Charge transfer with four strictly correlated electrons on 8 sites of a kagome lattice

A finite lattice model has four electrons, at most two per site. Along two unit vectors at 60°, the sites are A (0,0), B (1,0), C (2,0), D (3,0), E (2,1), F (1,2), G (2,2), H (0,3):

  A B C D
       E
      F G
     H

The Coulomb pair energy 60/r is rounded to w = 60, 35, 30, 23, 20, 17 at squared distances r² = 1, 3, 4, 7, 9, 12. A pair on one site has w = 180. For 0 ≤ x ≤ 1 the mean occupations are ρ = A 1 − x, B x, C 0.35, D 0.4, E 1.1 − x, F 0.7, G 0.45, H x. A plan is a mixture of configurations (lists of occupied sites) with these means, and V(x) is the least mean repulsion of any plan.

The pair energies are
    A   B   C   D   E   F   G   H
A 180  60  30  20  23  23  17  20
B     180  60  30  35  30  23  23
C         180  60  60  35  30  23
D             180  60  30  35  20
E                 180  60  60  30
F                     180  60  60
G                         180  35
H                             180

Lower bounds. For a potential u on the sites, let c be the least of repulsion minus summed u over the 266 configurations. Averaging over a plan gives V(x) ≥ c + Σ u_i ρ_i(x), a line of slope u_B + u_H − u_A − u_E. Each u below is optimal at the stated x, and a configuration that attains c is in brackets.
1. At x = 0, u = (13, 38, 40, 25, 178, 63, 52, 0) has c = 218 − 281 = −63 (ABEG) and Σuρ = 300.3 − 153x, so V ≥ 237.3 − 153x.
2. At x = 1, u = (16, 56, 38, 0, 45, 75, 38, 34) has c = 213 − 185 = 28 (ABFG) and Σuρ = 148.4 + 29x, so V ≥ 176.4 + 29x.
3. Lines 1 and 2 cross at x ≈ 0.33, where u = (0, 27, 27, 12, 56, 51, 20, 6) has c = 231 − 134 = 97 (ABEF) and Σuρ = 120.55 − 23x, so V ≥ 217.55 − 23x.
4. Lines 1 and 3 cross at x ≈ 0.15, where u = (12, 33, 35, 20, 83, 58, 47, 0) has c = 218 − 175 = 43 (ABEG) and Σuρ = 185.3 − 62x, so V ≥ 228.3 − 62x.
5. Lines 2 and 3 cross at x ≈ 0.79, where u = (0, 43, 42, 9, 54, 51, 19, 7) has c = 231 − 148 = 83 (ABEF) and Σuρ = 121.95 − 4x, so V ≥ 204.95 − 4x.
6. Lines 1 and 4 cross at x ≈ 0.10, where u = (12, 37, 39, 24, 176, 62, 51, 0) has c = 218 − 276 = −58 (ABEG) and Σuρ = 295.2 − 151x, so V ≥ 237.2 − 151x.
7. Lines 3 and 4 cross at x ≈ 0.28, where u = (12, 39, 41, 26, 70, 45, 34, 0) has c = 218 − 155 = 63 (ABEG) and Σuρ = 160.55 − 43x, so V ≥ 223.55 − 43x.
8. Lines 3 and 5 cross at x ≈ 0.66, where u = (0, 43, 43, 12, 56, 51, 20, 6) has c = 231 − 150 = 81 (ABEF) and Σuρ = 126.15 − 7x, so V ≥ 207.15 − 7x.
9. Lines 2 and 5 cross at x ≈ 0.87, where u = (12, 51, 33, 0, 45, 70, 38, 30) has c = 213 − 171 = 42 (ABFG) and Σuρ = 139.15 + 24x, so V ≥ 181.15 + 24x.
10. Lines 5 and 8 cross at x ≈ 0.73, where u = (0, 43, 43, 11, 56, 52, 20, 7) has c = 231 − 151 = 80 (ABEF) and Σuρ = 126.45 − 6x, so V ≥ 206.45 − 6x.

Upper bounds. At both ends, and wherever the highest line changes, a plan attains it:
x = 0: 0.4 ADEF + 0.3 ACEG + 0.15 AEFG + 0.1 AEEF + 0.05 ACEF costs 0.4·216 + 0.3·220 + 0.15·243 + 0.1·369 + 0.05·231 = 237.3.
Lines 1 and 6, x = 0.1/2 = 0.05: 0.4 ADEF + 0.25 ACEG + 0.15 AEFG + 0.1 ACEF + 0.05 AEEH + 0.05 BEFG costs 0.4·216 + 0.25·220 + 0.15·243 + 0.1·231 + 0.05·306 + 0.05·268 = 229.65.
Lines 6 and 4, x = 8.9/89 = 0.1: 0.4 ADEF + 0.2 ACEG + 0.15 ACEF + 0.15 AEFG + 0.1 BEGH costs 0.4·216 + 0.2·220 + 0.15·231 + 0.15·243 + 0.1·206 = 222.1.
Lines 4 and 7, x = 4.75/19 = 0.25: 0.4 ADEF + 0.25 BEGH + 0.15 ACEF + 0.15 ACFG + 0.05 ACEG costs 0.4·216 + 0.25·206 + 0.15·231 + 0.15·195 + 0.05·220 = 212.8.
Lines 7 and 3, x = 6/20 = 0.3: 0.35 ADEF + 0.25 BEGH + 0.2 ACFG + 0.15 ACEF + 0.05 BDEH costs 0.35·216 + 0.25·206 + 0.2·195 + 0.15·231 + 0.05·198 = 210.65.
Lines 3 and 8, x = 10.4/16 = 0.65: 0.35 BDFH + 0.25 BEGH + 0.2 ACFG + 0.15 ACEF + 0.05 BDEH costs 0.35·193 + 0.25·206 + 0.2·195 + 0.15·231 + 0.05·198 = 202.6.
Lines 8 and 10, x = 0.7: 0.4 BDFH + 0.25 BEGH + 0.15 ACFG + 0.1 ACEF + 0.05 ACEH + 0.05 BCFG costs 0.4·193 + 0.25·206 + 0.15·195 + 0.1·231 + 0.05·186 + 0.05·238 = 202.25.
Lines 10 and 5, x = 1.5/2 = 0.75: 0.4 BDFH + 0.2 BEGH + 0.15 ACFG + 0.1 ACEH + 0.1 BCFG + 0.05 BEFH costs 0.4·193 + 0.2·206 + 0.15·195 + 0.1·186 + 0.1·238 + 0.05·238 = 201.95.
Lines 5 and 9, x = 23.8/28 = 0.85: 0.4 BDFH + 0.2 BCGH + 0.15 ACFG + 0.15 BEFH + 0.1 BEGH costs 0.4·193 + 0.2·194 + 0.15·195 + 0.15·238 + 0.1·206 = 201.55.
Lines 9 and 2, x = 4.75/5 = 0.95: 0.4 BDFH + 0.3 BCGH + 0.15 BEFH + 0.1 BFGH + 0.05 ACFG costs 0.4·193 + 0.3·194 + 0.15·238 + 0.1·231 + 0.05·195 = 203.95.
x = 1: 0.4 BDFH + 0.3 BCGH + 0.15 BFGH + 0.1 BEFH + 0.05 BCFH costs 0.4·193 + 0.3·194 + 0.15·231 + 0.1·238 + 0.05·231 = 205.4.
Mixing neighbouring plans attains it in between, so V is exact throughout. Its greatest sag below its end-to-end chord is 17.08, and relative to that the largest gap was 139% with 2 lines, 28% with 3, 14% with 4, 2.9% with 5 or 6, 2.5% with 7 or 8 and 0.20% with 9.

At a kink two potentials are optimal, so their difference stops a combination of counts n from fluctuating:
x | slope | in every optimal plan
0.05 | −153 → −151 | n(H) − n(E) = −1
0.1 | −151 → −62 | 4n(AH) − 89n(E) = −85
0.25 | −62 → −43 | 19n(BCD) + 13n(AH) = 32
0.3 | −43 → −23 | 10n(FH) + n(AB) = 11
0.65 | −23 → −7 | n(BC) = 1
0.7 | −7 → −6 | n(FH) − n(D) = 1
0.75 | −6 → −4 | n(ABH) − n(DE) = 1
0.85 | −4 → 24 | 32n(H) + 28n(FG) + 21n(A) + 17n(B) = 77, and also n(BFG) = 2
0.95 | 24 → 29 | 5n(BCF) + 4n(AH) = 14
For any bias b between −151 and −62, V(x) − bx is least at x = 0.1.